Certified bond orders and charges of an open sawtooth chain of 4 triangles in the attractive Hubbard model

The nine sites have one orbital each, and the 12 bonds are 1–2–3–4–5, 1–6, 2–6, 2–7, 3–7, 3–8, 4–8, 4–9 and 5–9. The Hamiltonian is H = −Σ tᵢⱼhᵢⱼ + U Σ nᵢ↑nᵢ↓, where hᵢⱼ = Σσ (c†ᵢσ cⱼσ + h.c.) hops along a bond. The hopping tᵢⱼ is 0.3 on 1–6 and 5–9, and 1 on the other bonds, with U = −4.

Consider the lowest state of this finite lattice model with eight electrons and total spin S = Sᶻ = 0, or the equal mixture if there are several. We bound its expectation values of 12 local operators X, such as h₃₇, n₇, n₃↑n₃↓ and S₃·S₇. A bond's order is ⟨hᵢⱼ⟩/2.

Bounds are rounded outwards (lower ones down, upper ones up, after a tiny safety margin that can shift even round values). Ratios and percentages come from the printed numbers.

The one-electron levels are −2.844, −1.841, −0.714, −0.099, 0.300 (twice), 1.326, 1.640 and 1.932, so eight free electrons close a shell below a gap of 0.399. A Lanczos vector of spin 0 over 15,876 determinants shows that the lowest singlet has ⟨H⟩ ≤ −21.2930, against −20.2178 for the best determinant found, a correlation energy of 1.0752. So that singlet's ⟨X⟩ lies between the least and greatest values over all moments that obey its ceiling on ⟨H⟩, make ⟨A†B⟩ a positive semidefinite matrix, and have ⟨A†Z⟩ = 0 for Z = Σnᵢ − 8 and the total Sᶻ and S⁺. They are also invariant under spin rotations and the eight permutations of the sites that preserve H. A and B run over 1, cᵢσ, nᵢ, nᵢ↑nᵢ↓, cᵢ↑cᵢ↓ and the spins Sᵢ and the families below, together with adjoints, spin-rotated images and i ↔ j.

level | added | moments | ⟨H⟩ ≥ | room under the ceiling | room/correlation energy | seconds for all X
1 | nᵢ↓cᵢ↑ on the 9 sites | 130 | −22.1656 | 0.8726 | 81% | 0.9
2 | c†ⱼ↓cᵢ↑cᵢ↓ on the 12 bonds; nᵢcⱼ↑ on the 12 bonds | 534 | −21.4835 | 0.1905 | 18% | 7.2
3 | c†c and cc on all 36 pairs (the D, Q and G conditions); c†ₖ↓cᵢ↑cᵢ↓ on the 12 pairs i, k two bonds apart; nᵢcₖ↑ on the 12 pairs i, k two bonds apart; Sᶻᵢcⱼ↑ + S⁻ᵢcⱼ↓ on the 12 bonds | 1772 | −21.3687 | 0.0757 | 7.0% | 120
4 | stationarity conditions, ⟨[H, A†B]⟩ = 0, true of any eigenstate, for A and B of the form cᵢ↑ or nᵢ↓cᵢ↑ | 1772 | −21.3661 | 0.0731 | 6.8% | 110

Each end of each interval on ⟨X⟩ has its own verified certificate.

X | free electrons | level 1 | level 2 | level 3 | level 4 | symmetry-averaged trial state
h₁₂ | 1.088 | [0.38, 1.32] | [0.58, 1.10] | [0.679, 1.019] | [0.766, 0.945] | 0.864
h₁₆ | 1.460 | [−0.60, 1.42] | [−0.02, 1.06] | [0.227, 0.918] | [0.301, 0.759] | 0.628
h₂₃ | 0.675 | [−0.06, 1.23] | [0.33, 0.99] | [0.452, 0.861] | [0.547, 0.756] | 0.645
h₂₇ | 1.026 | [0.03, 1.54] | [0.48, 1.28] | [0.609, 1.132] | [0.710, 1.019] | 0.876
h₃₇ | 1.183 | [0.13, 1.37] | [0.63, 1.20] | [0.734, 1.097] | [0.834, 1.013] | 0.932
h₃₇ − h₁₆ | −0.277 | [−0.75, 1.61] | [−0.19, 1.01] | [−0.027, 0.727] | [0.162, 0.626] | 0.304
n₃ | 0.866 | [0.08, 1.78] | [0.36, 1.33] | [0.477, 1.101] | [0.585, 0.983] | 0.737
n₇ | 1.214 | [0.07, 1.77] | [0.36, 1.53] | [0.609, 1.419] | [0.654, 1.347] | 1.123
n₃↑n₃↓ | 0.187 | [−0.01, 0.84] | [0.06, 0.55] | [0.112, 0.421] | [0.155, 0.356] | 0.231
n₇↑n₇↓ | 0.368 | [−0.01, 0.84] | [0.10, 0.69] | [0.214, 0.622] | [0.236, 0.578] | 0.463
S₁·S₆ | −0.200 | [−0.21, 0.21] | [−0.16, 0.16] | [−0.0503, −0.0029] | [−0.0315, −0.0095] | −0.0232
S₃·S₇ | −0.131 | [−0.34, 0.34] | [−0.26, 0.26] | [−0.0925, −0.0309] | [−0.0748, −0.0494] | −0.0610

Level 3 proves that the interaction raises ⟨S₃·S₇⟩. Level 4 proves that ⟨h₃₇⟩ > ⟨h₁₆⟩. No level proves that the interaction raises ⟨n₃↑n₃↓⟩, as in the trial state. Subtracting level 4's intervals of h₃₇ and h₁₆ would give [0.075, 0.712], 1.37 times as wide as bounding the difference itself. Stationarity narrows the intervals by 14% for n₇ up to 59% for S₃·S₇.

A worse trial state raises the ceiling. At level 3 the interval for h₁₆ then grows like this:

ceiling raised by | room | interval | width/√room
0 | 0.0757 | [0.227, 0.918] | 2.5
0.08 | 0.1557 | [0.072, 1.045] | 2.5
0.2 | 0.2757 | [−0.089, 1.175] | 2.4
1 | 1.0757 | [−0.713, 1.604] | 2.2

From the first row to the third, the width goes as the room to the power 0.47, near the ½ expected if the least energy at fixed ⟨X⟩ is quadratic in ⟨X⟩.